Which occupied and virtual blocks of T1 and T2 matter: 6 electrons in 6 orbitals of the molecule OB1CO1 with its B–O1–H5 angle at 180°

The molecule CH₃BO₂ (SMILES OB1CO1, with its heavy atoms numbered from the left), with its B–O1–H5 angle set to 180°. Bond lengths in Å: O1–B 1.32; O1–H5 0.96. We keep 6 electrons in 6 localized RHF/6-31G orbitals, and freeze the other 24. Filled in the mean field: 1 = σ(O1–H5), 2 = σ(O1–B), 3 = p(O1). Empty: 4 = p(B), 5 = σ*(O1–H5), 6 = σ*(O1–B).

H = Σ h_pq E_pq + ½ Σ (pq|rs)(E_pq E_rs − δ_qr E_ps), where E_pq = a_p†a_q + b_p†b_q, and a and b annihilate up and down electrons. Our bounds are for this finite model, defined by these rounded integrals, with h_pq = h_qp, (pq|rs) = (qp|rs) = (rs|pq) and all others zero. Repulsion integrals under 15 were replaced by their mean field. All energies are in millihartree.
h11 = −4147, h22 = −4340, h33 = −3700, h44 = −1942, h55 = −2627, h66 = −2399, h12 = −323, h15 = −690, h16 = 66, h25 = 88, h26 = −669, h34 = 530, h56 = 72
(11|11) = 845, (11|22) = 540, (11|33) = 628, (11|44) = 318, (11|55) = 715, (11|66) = 439, (22|22) = 853, (22|33) = 674, (22|44) = 443, (22|55) = 464, (22|66) = 672, (33|33) = 702, (33|44) = 386, (33|55) = 520, (33|66) = 536, (44|44) = 472, (44|55) = 274, (44|66) = 456, (55|55) = 706, (55|66) = 381, (66|66) = 602
(12|12) = 18, (13|13) = 63, (15|15) = 176, (23|23) = 99, (24|24) = 18, (25|25) = 25, (26|26) = 143, (34|34) = 64, (35|35) = 22, (36|36) = 28, (46|46) = 42, (56|56) = 16
(11|12) = 36, (11|15) = 114, (11|16) = −51, (11|25) = 29, (11|26) = 121, (11|34) = −133, (11|56) = −49, (22|15) = 147, (22|25) = −74, (22|26) = 160, (22|34) = −83, (22|56) = −62, (33|12) = 35, (33|15) = 156, (33|25) = −15, (33|26) = 146, (33|34) = −125, (33|56) = −46, (44|15) = 61, (44|16) = 23, (44|25) = −25, (44|26) = −20, (44|34) = 25, (55|12) = 15, (55|16) = −41, (55|25) = 30, (55|26) = 105, (55|34) = −104, (55|56) = −40, (66|12) = −15, (66|15) = 110, (66|25) = −55, (66|26) = 71, (66|34) = −31, (66|56) = −43
(12|15) = 25, (12|26) = 16, (12|34) = −21, (13|14) = −27, (13|23) = 47, (13|35) = 30, (13|45) = −15, (14|23) = −25, (15|25) = −18, (15|26) = 58, (15|34) = −47, (15|56) = −28, (16|26) = −23, (16|34) = 15, (23|35) = 17, (23|36) = 25, (23|46) = −41, (24|36) = −19, (25|26) = −17, (26|34) = −72, (26|56) = −36, (34|56) = 16

We want the energy E of the lowest singlet to within 0.05, using only some blocks of the three-index conditions. A block takes each factor from one class of the mean field's orbitals: occupied (o), {1,2,3}; virtual (v), {4,5,6}. The variational 2-RDM (two-electron reduced density matrix) lower bound, or bootstrap, is a semidefinite program. Its unknowns are the one- and two-body moments (expectation values), and it minimizes ⟨H⟩ under conditions that the true state meets. The moments that it finds, the minimizer, need not be those of any state. They can be taken real, and averaged over spin rotations and the changes of orbitals' signs that leave H unchanged. We start with the sum rules ⟨N⟩ = 6, ⟨E_pq N⟩ = 6⟨E_pq⟩ and ⟨S²⟩ = 0, and with ⟨O†O⟩ ≥ 0 for every O that removes two electrons (the P condition), adds two (Q) or moves one (G). At each step we try further conditions, shortlist them, and from that list keep the cheapest that meets the target, or else the cheapest that gains at least two thirds as much as the best. A new block can be a matrix of its own, or share one with other blocks, which adds the entries between them. If it joins the last matrix that we kept, we count only the rise in cost.

For orbital 1, say, α1 = a1†a1, β1 = b1†b1, α1′ = 1 − α1, n1 = E11, m1 = 2 − n1, S1 is its spin, and d1 projects on double occupation. A configuration lists the number of electrons in each orbital. The upper bound comes from a trial state, here the lowest singlet eigenvector, at −15008.331. Its main configurations, with their weights rounded down, are 222000 97.9%, 022020 0.61%, 211101 0.36%, 202002 0.23%, 220200 0.22%, 121110 0.17%. Numbers are computed in floating point unless they are called proved. Proved bounds are rounded outwards. Unproved energies and gains can be off by 1 in their last digit, as we round them so that they add up. Working uses the printed numbers, an expectation value given without working uses the unrounded moments, and a 0 may be a small number rounded.

Step 1. P, Q and G give −15010.271, which leaves a gap of 1.940. We show a few of the moments, rounded, in units of 10⁻⁵. We mostly pick ones that differ a lot from the trial state's, or that a test below depends on.
moment | meaning | trial state | minimizer
d5 | σ*(O1–H5) doubly occupied | 690 | 757
m1n5 | holes in σ(O1–H5) times electrons in σ*(O1–H5) | 2888 | 3089
m3n5 | holes in p(O1) times electrons in σ*(O1–H5) | 265 | 825
S5·S6 | spin correlation of σ*(O1–H5) and σ*(O1–B) | 3 | 92
E31² | a pair from σ(O1–H5) to p(O1) | 199 | 326
E42E63 | electrons from σ(O1–B) to p(B) and from p(O1) to σ*(O1–B) | −2268 | −1070
E53E31 | electrons from p(O1) to σ*(O1–H5) and from σ(O1–H5) to p(O1) | 134 | −154
Against the trial state, the minimizer changes the terms of H that move no electrons by +3.18. Among the others, it saves most on moving two electrons from σ(O1–B) and p(O1) to p(B) and σ*(O1–B) (−0.78), then two electrons from σ(O1–H5) and p(O1) to p(B) and σ*(O1–B) (−0.70), then a pair from p(O1) to σ*(O1–B) (−0.52).
With K = n4 + n5 + n6 electrons excited, ⟨K(K − 1)⟩/⟨K⟩ would be 1 for double excitations alone. It is 0.99 in the trial state and 1.37 in the minimizer, whose excitations come in larger bunches.

To find the numbered tests, we scan thousands of simple three-index inequalities at the minimizer, and pick a few that it breaks, favouring short ones with a large estimated gain.

Erdahl's T1 condition is ⟨O†O + OO†⟩ ≥ 0 for any sum O of products of three annihilators. The three-body terms cancel.
(1) This tests the amplitude for moving a pair from σ(O1–H5) to p(O1) with the T1 operators u = a1b1a5 and v = a3b3a5, writing (u,v) for ⟨u†v + vu†⟩.
(u,u) = ⟨α1β1α5 + α1′β1′α5′⟩ = ⟨α5 + α1′β1′ − α1′α5 − β1′α5⟩ = 881 + 653 − 840 − 704 = −10, which is already impossible
(v,v) = ⟨α3β3α5 + α3′β3′α5′⟩ = ⟨α5 + α3′β3′ − α3′α5 − β3′α5⟩ = 881 + 356 − 209 − 203 = 825
(u,v) = ⟨a3†b3†b1a1⟩ = 163
For O = 7u − v, (O,O) = 49(−10) + 825 − 14(163) = −1947, which is impossible. The trial state gives 897.

T2 is like T1, but for products of a creator followed by two annihilators.
(2) This tests the amplitude for moving an electron from σ(O1–H5) to σ*(O1–H5) with the T2 operators u = b5†a1a5, v = b3†a3a5 and w = b6†a1a6.
(u,u) = ⟨α1α5β5′ + α1′α5′β5⟩ = ⟨α5 − α1′α5 + α1′β5 − α5β5⟩ = 881 − 840 + 704 − 757 = −12, which is already impossible
(v,v) = ⟨α3β3′α5 + α3′β3α5′⟩ = ⟨α3′ − α3′β3′ − α3′α5 + β3′α5⟩ = 765 − 356 − 209 + 203 = 403
(w,w) = ⟨α1α6β6′ + α1′α6′β6⟩ = ⟨α6 − α1′α6 + α1′β6 − α6β6⟩ = 600 − 156 + 93 − 342 = 195
(u,v) = ⟨−a3†b5†b3a1⟩ = 107
(u,w) = ⟨−a5†b6†b5a6⟩ = 62
(v,w) = 0
For O = 6u − v − w, (O,O) = 36(−12) + 403 + 195 − 12(107) − 12(62) + 2(0) = −1862, which is impossible. The trial state gives 733.

A condition's cost is its number of Lagrange multipliers: one for an equation or inequality, and r(r + 1)/2 for each spin block with r rows, which makes 2034 for P, Q and G. Its least eigenvalue is that of its matrix at the current minimizer, in the moments' units, with a row for each distinct product of operators. Its gain is the rise in the bound when we add it and solve again.
condition | cost | least eigenvalue | gain
T1 on ooo | 37 | 98138 | 0.000
T1 on oov | 423 | −105 | 0.421
T1 on ovv | 423 | −86 | 0.327
T1 on vvv | 37 | 98092 | 0.000
T2 on o†oo | 423 | 144 | 0.000
T2 on o†ov | 1863 | −45 | 0.236
T2 on o†vv | 423 | 98025 | 0.000
T2 on v†oo | 423 | 98016 | 0.000
T2 on v†ov | 1863 | −103 | 0.409
T2 on v†vv | 423 | −49 | 0.015
We keep T1 on oov, and the gap falls to 1.519.

Step 2.
moment | meaning | trial state | minimizer
d5 | σ*(O1–H5) doubly occupied | 690 | 729
m3 | holes in p(O1) | 1310 | 1551
m3n4 | holes in p(O1) times electrons in p(B) | 1715 | 2016
m3n5 | holes in p(O1) times electrons in σ*(O1–H5) | 265 | 609
E42E63 | electrons from σ(O1–B) to p(B) and from p(O1) to σ*(O1–B) | −2268 | −1104
⟨K(K − 1)⟩/⟨K⟩ is 1.26, against 0.99 in the trial state.

(3) This tests the amplitude for moving two electrons from σ(O1–H5) and σ(O1–B) to p(O1) and p(B) with the T1 operators u = a1a2a5, v = a3a4a5 and w = a1a3a4.
(u,u) = ⟨α1α2α5 + α1′α2′α5′⟩ = ⟨α5 + α1′α2′ − α1′α5 − α2′α5⟩ = 877 + 82 − 825 − 117 = 17
(v,v) = ⟨α3α4α5 + α3′α4′α5′⟩ = ⟨α3′ − α3′α4 − α3′α5 + α4α5⟩ = 776 − 691 − 147 + 91 = 29
(w,w) = ⟨α1α3α4 + α1′α3′α4′⟩ = ⟨α4 + α1′α3′ − α1′α4 − α3′α4⟩ = 720 + 108 − 99 − 691 = 38
(u,v) = ⟨a3†a4†a2a1⟩ = −30
(u,w) = ⟨a2†a5†a4a3⟩ = 9
(v,w) = ⟨−a5†a1α3′ + a5†a1α4⟩ = −43 + 54 = 11
For O = 2u + 2v − w, (O,O) = 4(17) + 4(29) + 38 + 8(−30) − 4(9) − 4(11) = −98, which is impossible. The trial state gives 212.

(4) This tests the amplitude for moving an electron from σ(O1–H5) to σ*(O1–H5) with the T2 operators u = b5†a1a5, v = b3†a3a5 and w = b4†a1a4.
(u,u) = ⟨α1α5β5′ + α1′α5′β5⟩ = ⟨α5 − α1′α5 + α1′β5 − α5β5⟩ = 877 − 825 + 685 − 729 = 8
(v,v) = ⟨α3β3′α5 + α3′β3α5′⟩ = ⟨α3′ − α3′β3′ − α3′α5 + β3′α5⟩ = 776 − 371 − 147 + 158 = 416
(w,w) = ⟨α1α4β4′ + α1′α4′β4⟩ = ⟨α4 − α1′α4 + α1′β4 − α4β4⟩ = 720 − 99 + 104 − 279 = 446
(u,v) = ⟨−a3†b5†b3a1⟩ = 78
(u,w) = ⟨−a4†b5†b4a5⟩ = −34
(v,w) = 0
For O = 12u − 2v + w, (O,O) = 144(8) + 4(416) + 446 − 48(78) + 24(−34) − 4(0) = −1298, which is impossible. The trial state gives 2304.

From here on we list a block on its own only if its least eigenvalue is negative, and among the six lowest for single blocks. We try only a few shared matrices: up to five that add a block to the last matrix that we kept and, from step 3, up to two that pair new blocks of the other type, T1 or T2. Where there are more to choose from, we compare their least eigenvalues, and favour low ones. We solve with 12 conditions, and list 6.
condition | cost | least eigenvalue | gain
T1 on ovv | 423 | −41 | 0.072
T2 on o†ov | 1863 | −23 | 0.045
T2 on v†ov | 1863 | −31 | 0.071
T1 on oov and ooo in one matrix | 262 | −15 | 0.082
T1 on oov and ovv in one matrix | 1233 | −72 | 0.413
T1 on oov and vvv in one matrix | 262 | −74 | 0.409
The last addition has cut the gain of T2 on v†ov from 0.409 to 0.071. We keep T1 on oov and vvv in one matrix, and the gap falls to 1.110.

Step 3. The unit is now 10⁻⁴.
moment | meaning | trial state | minimizer
m3 | holes in p(O1) | 131 | 150
n4 | electrons in p(B) | 124 | 139
S4·S5 | spin correlation of p(B) and σ*(O1–H5) | −1 | −7
E43 | an electron from p(O1) to p(B) | 526 | 564
E42E63 | electrons from σ(O1–B) to p(B) and from p(O1) to σ*(O1–B) | −227 | −142
⟨K(K − 1)⟩/⟨K⟩ is 1.15, against 0.99 in the trial state.

We solve with 12 conditions, and list 7.
condition | cost | least eigenvalue | gain
T1 on ovv | 423 | −1.8 | 0.020
T2 on o†ov | 1863 | −1.4 | 0.043
T2 on v†ov | 1863 | −1.9 | 0.046
T1 on oov, vvv and ooo in one matrix | 327 | −2.3 | 0.119
T1 on oov, vvv and ovv in one matrix | 1458 | −5.6 | 0.374
T2 on o†ov and v†ov in one matrix | 7371 | −4.6 | 0.228
T2 on v†ov and v†vv in one matrix | 3987 | −3.4 | 0.126
We keep T1 on oov, vvv and ovv in one matrix, and the gap falls to 0.736.

Step 4.
moment | meaning | trial state | minimizer
m3 | holes in p(O1) | 131 | 142
n4 | electrons in p(B) | 124 | 133
n5n6 | electrons in σ*(O1–H5) times electrons in σ*(O1–B) | 13 | 22
E51² | a pair from σ(O1–H5) to σ*(O1–H5) | −1569 | −1584
E51E62 | electrons from σ(O1–H5) to σ*(O1–H5) and from σ(O1–B) to σ*(O1–B) | −643 | −682
Against the trial state, the minimizer changes the terms of H that move no electrons by +1.69. Among the others, it saves most on moving two electrons from σ(O1–H5) and σ(O1–B) to σ*(O1–H5) and σ*(O1–B) (−0.45), then a pair from σ(O1–H5) to σ*(O1–H5) (−0.28), then an electron from p(O1) to p(B) (−0.22).

We solve with 10 conditions, and list 5.
condition | cost | least eigenvalue | gain
T2 on o†ov | 1863 | −0.11 | 0.001
T2 on v†ov | 1863 | −0.34 | 0.007
T1 on oov, vvv, ovv and ooo in one matrix | 552 | −1.4 | 0.202
T2 on o†ov and v†oo in one matrix | 3987 | −1.3 | 0.048
T2 on o†ov and v†ov in one matrix | 7371 | −1.0 | 0.038
We keep T1 on oov, vvv, ovv and ooo in one matrix, and the gap falls to 0.534.

Step 5.
moment | meaning | trial state | minimizer
m3 | holes in p(O1) | 131 | 138
n4 | electrons in p(B) | 124 | 131
n5n6 | electrons in σ*(O1–H5) times electrons in σ*(O1–B) | 13 | 21
E51² | a pair from σ(O1–H5) to σ*(O1–H5) | −1569 | −1583
E51E62 | electrons from σ(O1–H5) to σ*(O1–H5) and from σ(O1–B) to σ*(O1–B) | −643 | −670

We solve with 8 conditions, and list 3.
condition | cost | least eigenvalue | gain
T2 on v†ov | 1863 | −0.08 | 0.001
T2 on o†ov and v†ov in one matrix | 7371 | −0.68 | 0.019
T2 on o†vv and v†ov in one matrix | 3987 | −0.50 | 0.011
We keep T2 on o†ov and v†ov in one matrix, and the gap falls to 0.515.

Step 6.
moment | meaning | trial state | minimizer
m3 | holes in p(O1) | 131 | 138
n4 | electrons in p(B) | 124 | 130
m3n4 | holes in p(O1) times electrons in p(B) | 172 | 181
E51² | a pair from σ(O1–H5) to σ*(O1–H5) | −1569 | −1581
E51E62 | electrons from σ(O1–H5) to σ*(O1–H5) and from σ(O1–B) to σ*(O1–B) | −643 | −674

We solve with 8 conditions, and list 4.
condition | cost | least eigenvalue | gain
T2 on o†ov, v†ov and o†oo in one matrix | 3825 | −0.42 | 0.026
T2 on o†ov, v†ov and o†vv in one matrix | 3825 | −0.54 | 0.028
T2 on o†ov, v†ov and v†oo in one matrix | 3825 | −0.80 | 0.029
T2 on o†ov, v†ov and v†vv in one matrix | 3825 | −0.59 | 0.020
We keep T2 on o†ov, v†ov and v†oo in one matrix, and the gap falls to 0.486.

Step 7.
moment | meaning | trial state | minimizer
m3 | holes in p(O1) | 131 | 138
n4 | electrons in p(B) | 124 | 130
m3n4 | holes in p(O1) times electrons in p(B) | 172 | 180
E51E43 | electrons from σ(O1–H5) to σ*(O1–H5) and from p(O1) to p(B) | 846 | 871
E51E62 | electrons from σ(O1–H5) to σ*(O1–H5) and from σ(O1–B) to σ*(O1–B) | −643 | −668
Against the trial state, the minimizer changes the terms of H that move no electrons by +1.28. Among the others, it saves most on moving two electrons from σ(O1–H5) and σ(O1–B) to σ*(O1–H5) and σ*(O1–B) (−0.29), then two electrons from σ(O1–H5) and p(O1) to p(B) and σ*(O1–H5) (−0.24), then a pair from σ(O1–H5) to σ*(O1–H5) (−0.20).

We solve with 6 conditions, and list 3.
condition | cost | least eigenvalue | gain
T2 on o†ov, v†ov, v†oo and o†oo in one matrix | 4635 | −0.49 | 0.035
T2 on o†ov, v†ov, v†oo and o†vv in one matrix | 4635 | −0.63 | 0.047
T2 on o†ov, v†ov, v†oo and v†vv in one matrix | 4635 | −0.69 | 0.195
We keep T2 on o†ov, v†ov, v†oo and v†vv in one matrix, and the gap falls to 0.291.

We stop here, at our limit of seven steps.

T2′ extends T2 by letting each of its two squares add its own single annihilators, on any of the same orbitals, to O.
These seven additions cost 18526, and fall short of the target. Leaving out each matrix in turn would lose 0.033 and 0.243. For comparison, P, Q and G would leave 0.534 with all of T1 at a cost of 2695, or 0.072 with all of T2′ at a cost of 30201.

For the conditions that we kept, the Lagrange multipliers write H as a constant plus terms with nonnegative expectation values (a sum-of-squares certificate, too long to print). Rounding them and the trial state, checking in exact arithmetic and rounding the result outwards proves −15008.622 ≤ E ≤ −15008.330.
Evaluating the certificate in the trial state shows where the remaining gap is, rounded so as to add up: 0.019 in P, 0.016 in Q, 0.140 in G, 0.031 in T1 on oov, vvv, ovv and ooo in one matrix and 0.085 in T2 on o†ov, v†ov, v†oo and v†vv in one matrix.